Free energy of the spin-½ Ising ferromagnet in a tilted field on the CdSO₄ net at T = 3

The infinite CdSO₄ net has sites A and B in each cell (x,y,z). The bonds are A–A(0,1,0), A–B, A–B(0,0,−1), B–B(1,0,0) and their translates, where a bare letter means cell 0. Each site has Pauli matrices X, Y, Z, and H is the sum of −ZᵢZⱼ over bonds and −2 Xᵢ − 2 Zᵢ over sites. Bound f = −T ln tr e^(−H/T) per site.

Bounds are rounded outwards (lower ones down, upper ones up). Gaps and their scale Δ come from the printed numbers, and Δ is rounded up.

Cover the lattice with copies of a tile of N sites. The product of their Gibbs states gives Nf ≤ −T ln tr e^(−H_tile/T) + ⟨cut bonds⟩ (Gibbs–Bogoliubov). For a lower bound, put bonds related by H's symmetries in one class, and divide each coupling in the tile by the share of its class that the tiles keep. H is then the mean of that tiling's symmetric images, and as f is concave in H, Nf is at least the scaled tile's free energy.

The tile 1 = A, 2 = B has these levels.
on ↑↑, ↑↓, ↓↑, ↓↓, [−5, −2, −2, 0; −2, 1, 0, −2; −2, 0, 1, −2; 0, −2, −2, 3] gives −6.252, −0.030, 1, 5.283
With them unrounded, the trace is e^(2.08413) + e^(0.0101) + e^(−1/3) + e^(−1.761) ≈ 9.9362, and the cut bonds add −1.1491, so f ≤ −4.0188. It lacks a class of bond, and so gives no lower bound.

The tile 1 = A(0,−1,0), 2 = B(0,−1,0), 3 = A, 4 = B, repeated by (1,0,0), (0,2,0) and (0,0,1), has these levels.
−13.223, −6.494, −6.416, −5.324, −4.690, −0.678, −0.581, −0.112, 0.522, 1.453, 2.047, 4.926, 5.234, 5.934, 7, 10.403
With them unrounded, the trace is e^(4.41) + e^(2.16) + e^(2.14) + e^(1.77) + e^(1.56) + … ≈ 116.05, and the cut bonds add −2.2326, so f ≤ −4.1236. Scaling 1–2, 3–4 by 2 and 1–3 by 4 makes the trace e^(5.822) + e^(2.93) + e^(2.92) + e^(1.86) + e^(0.91) + … ≈ 390.4, so f ≥ −4.4754.

These are the bounds from the most compact tiles found, with times that leave out that search.
N | bonds kept | f ≥ | f ≤ | time
2 | 1 of 4 | – | −4.0188 | <0.01 s
4 | 3 of 8 | −4.4754 | −4.1236 | <0.01 s
6 | 5 of 12 | −4.4719 | −4.1502 | 0.02 s
8 | 8 of 16 | −4.4061 | −4.2261 | 0.09 s

Now order the sites by z, then y, then x, then letter. Give each a shield, a few earlier sites, and let h be its bonds to earlier sites plus its field. By strong subadditivity, f is at least the mean over sites of ⟨h⟩ − T[S(site and shield) − S(shield)]. Each term alone is at least −T ln λmax(R), where R is e^(−h/T) traced over the site.
A has the earlier neighbours A(0,−1,0), B(0,0,−1), and R has eigenvalues 2.461, 2.957 (×2), 4.665. Its shield then grows by B(−1,0,0), B(0,1,−1).
B has the earlier neighbours A, B(−1,0,0), and R has eigenvalues 2.461, 2.957 (×2), 4.665. Its shield then grows by B(0,−1,0), A(1,−1,0).
So −(3/2) ln(4.665 × 4.665) gives f ≥ −4.63. The Markov entropy decomposition instead minimizes that mean over density matrices that agree wherever their images under H's symmetries overlap, with shields grown to k sites. Its gap to the best tiling's f ≤ −4.2261 is given relative to Δ = 2.32, the most that the best lower bound lets f lie below −T ln 2.
k | unknown averages | f ≥ | gap/Δ | time
2 | 29 | −4.3996 | 7.5% | 0.1 s
3 | 211 | −4.3909 | 7.1% | 0.4 s
4 | 937 | −4.3904 | 7.1% | 6 s

These are some uncertified averages in the density matrices that attain those bounds, with a dash where none of them holds the sites.
average | k = 2 | k = 3 | k = 4
⟨ZZ⟩ on A, A(0,1,0) | 0.811 | 0.817 | 0.817
⟨ZZ⟩ on A, B | 0.811 | 0.816 | 0.817
⟨X⟩ on A | 0.326 | 0.327 | 0.327
⟨Z⟩ on A | 0.884 | 0.897 | 0.898
⟨ZZ⟩ on A, B(−1,0,0) | 0.894 | 0.815 | 0.812
⟨ZZ⟩ on A(0,−1,0), B(−1,0,0) | – | 0.858 | 0.808
⟨ZZ⟩ on B(0,0,−1), B(−1,0,0) | – | 0.857 | 0.868
⟨ZZ⟩ on B, B(0,−1,0) | – | 0.806 | 0.808
⟨ZZ⟩ on B(−1,0,0), B(0,−1,0) | – | 0.810 | 0.818

For comparison, the high-temperature series −T ln 2 − 5T⁻¹ − 8T⁻² − (95/6)T⁻³ is no bound. It is set beside the bounds on f here.
T | k = 3 ≥ | tiles ≤ | series
12 | −8.807 | −8.754 | −8.799
6 | −5.286 | −5.158 | −5.288
3 | −4.391 | −4.226 | −5.221
3/2 | −4.332 | −4.250 | −12.620
3/4 | −4.332 | −4.260 | −58.940